Sobolev-type inequalities for a quadratic-plus-quartic potential in four dimensions

(a) A particle in four dimensions has H = −∇² + V with V = 4r⁴ + r²/2 (ħ²/2m = 1). E₀ is its lowest energy with angular momentum ℓ = 2. Bound E₀ from below by integrals over the classically allowed region.
(b) As in (a), with V = 4r⁴ + 2r².

Bounds are rounded outwards (lower ones down, upper ones up), and integrals are rounded up. Gaps and percentages come from the rounded numbers as printed.

(a) Writing ψ = r²Yf(r), with Y a spherical harmonic, makes f a radial function in 8 dimensions, with ∇²f = f″ + 7f′/r and weight r⁷.

On the line, a well −v binds with energy at most κ², where κ^(2p − 1) = Cₚ∫vᵖ, C₁ = 1/2, C₂ = 3/16 and C₃ = 5/36 (Keller's sharp form of Sobolev's inequality). In the variable ln r, H ≥ μ says that the well r²(μ − V) binds with κ ≤ 3. V increases, so for μ = V(R) it is enough that Cₚ∫r^(2p − 1)(μ − V)ᵖ dr over (0, R) is at most 3^(2p − 1).

With r = Rs, μ − V = a(1 − s⁴) + b(1 − s²), where a = 4R⁴ and b = R²/2. Let Iₚ = ∫r^(2p − 1)(μ − V)ᵖ over (0, R).

I₁ = R²(a/3 + b/4) = 4R⁶/3 + R⁴/8. At R = 1.25, with each term rounded up, that is at most 5.087 + 0.306 = 5.393, within the allowed 6, so E₀ ≥ 4·1.25⁴ + (1/2)·1.25² = 675/64 > 10.546.

I₂ = R⁴(a²/12 + 7ab/60 + b²/24) = 4R¹²/3 + 7R¹⁰/30 + R⁸/96. At R = 1.465, with each term rounded up, that is at most 130.4 + 10.7 + 0.3 = 141.4, within the allowed 144, so E₀ ≥ 4·1.465⁴ + (1/2)·1.465² > 19.498.

I₃ = R⁶(8a³/315 + 29a²b/560 + ab²/28 + b³/120) = 512R¹⁸/315 + 29R¹⁶/70 + R¹⁴/28 + R¹²/960. At R = 1.46, with each term rounded up, that is at most 1477 + 177 + 8 + 1 = 1663, within the allowed 8748/5, so E₀ ≥ 4·1.46⁴ + (1/2)·1.46² > 19.240.

Upper bound. The mean energy of any trial state is at least E₀. The state f = e^(−ar²/2) has ⟨rⁿ⁺²⟩/⟨rⁿ⟩ = (n + 8)/(2a), and kinetic energy 4a. So ⟨H⟩ = 4a + 80/a² + 2/a, which has a minimum near a = 3.47, and a = 7/2 gives E₀ ≤ 14 + 320/49 + 4/7 = 1034/49 < 21.103.

A more flexible state does better. Take f = (1 + 3r²/2)φ with φ = e^(−9r²/4), so that f′/φ = −27r³/4 − 3r/2. Averaging over the normalized φ², ⟨rⁿ⁺²⟩/⟨rⁿ⟩ = (n + 8)/9, so ⟨r²⟩ = 8/9, ⟨r⁴⟩ = 80/81, ⟨r⁶⟩ = 320/243 and ⟨r⁸⟩ = 4480/2187. Then
  norm = ⟨9r⁴/4 + 3r² + 1⟩ = 20/9 + 8/3 + 1 = 53/9
  kinetic = ⟨729r⁶/16 + 81r⁴/4 + 9r²/4⟩ = 60 + 20 + 2 = 82
  potential = ⟨9r⁸ + 105r⁶/8 + 11r⁴/2 + r²/2⟩ = 4480/243 + 1400/81 + 440/81 + 4/9 = 10108/243
and E₀ ≤ (82 + 10108/243)/(53/9) = 30034/1431 < 20.989.

So 19.498 ≤ E₀ ≤ 20.989, a gap of 7.1% of the height above the bottom of the well. Numerically (uncertified) E₀ ≈ 20.9760. On the same scale the lower bounds 10.546, 19.498 and 19.240 miss it by 50%, 7.0% and 8.3%, and the upper bounds 21.103 and 20.989 by 0.61% and 0.062%.

(b) With r = Rs, μ − V = a(1 − s⁴) + b(1 − s²), where a = 4R⁴ and b = 2R².

I₁ = R²(a/3 + b/4) = 4R⁶/3 + R⁴/2. At R = 1.2, with each term rounded up, that is at most 3.982 + 1.037 = 5.019, within the allowed 6, so E₀ ≥ 4·1.2⁴ + 2·1.2² = 6984/625 > 11.174.

I₂ = R⁴(a²/12 + 7ab/60 + b²/24) = 4R¹²/3 + 14R¹⁰/15 + R⁸/6. At R = 1.435, with each term rounded up, that is at most 101.7 + 34.6 + 3 = 139.3, within the allowed 144, so E₀ ≥ 4·1.435⁴ + 2·1.435² > 21.080.

I₃ = R⁶(8a³/315 + 29a²b/560 + ab²/28 + b³/120) = 512R¹⁸/315 + 58R¹⁶/35 + 4R¹⁴/7 + R¹²/15. At R = 1.435, with each term rounded up, that is at most 1083 + 536 + 90 + 6 = 1715, within the allowed 8748/5, so E₀ ≥ 4·1.435⁴ + 2·1.435² > 21.080.

Upper bound. The state f = e^(−ar²/2) has ⟨rⁿ⁺²⟩/⟨rⁿ⟩ = (n + 8)/(2a), and kinetic energy 4a. So ⟨H⟩ = 4a + 80/a² + 8/a, which has a minimum near a = 3.61, and a = 7/2 gives E₀ ≤ 14 + 320/49 + 16/7 = 1118/49 < 22.817.

A more flexible state does better. Take f = (1 + 4r²/3)φ with φ = e^(−7r²/3), so that f′/φ = −56r³/9 − 2r. Averaging over the normalized φ², ⟨rⁿ⁺²⟩/⟨rⁿ⟩ = 3(n + 8)/28, so ⟨r²⟩ = 6/7, ⟨r⁴⟩ = 45/49, ⟨r⁶⟩ = 405/343 and ⟨r⁸⟩ = 1215/686. Then
  norm = ⟨16r⁴/9 + 8r²/3 + 1⟩ = 80/49 + 16/7 + 1 = 241/49
  kinetic = ⟨3136r⁶/81 + 224r⁴/9 + 4r²⟩ = 320/7 + 160/7 + 24/7 = 72
  potential = ⟨64r⁸/9 + 128r⁶/9 + 28r⁴/3 + 2r²⟩ = 4320/343 + 5760/343 + 60/7 + 12/7 = 1944/49
and E₀ ≤ (72 + 1944/49)/(241/49) = 5472/241 < 22.706.

So 21.080 ≤ E₀ ≤ 22.706, a gap of 7.2% of the height above the bottom of the well. Numerically (uncertified) E₀ ≈ 22.6914. On the same scale the lower bounds 11.174, 21.080 and 21.080 miss it by 51%, 7.1% and 7.1%, and the upper bounds 22.817 and 22.706 by 0.55% and 0.064%.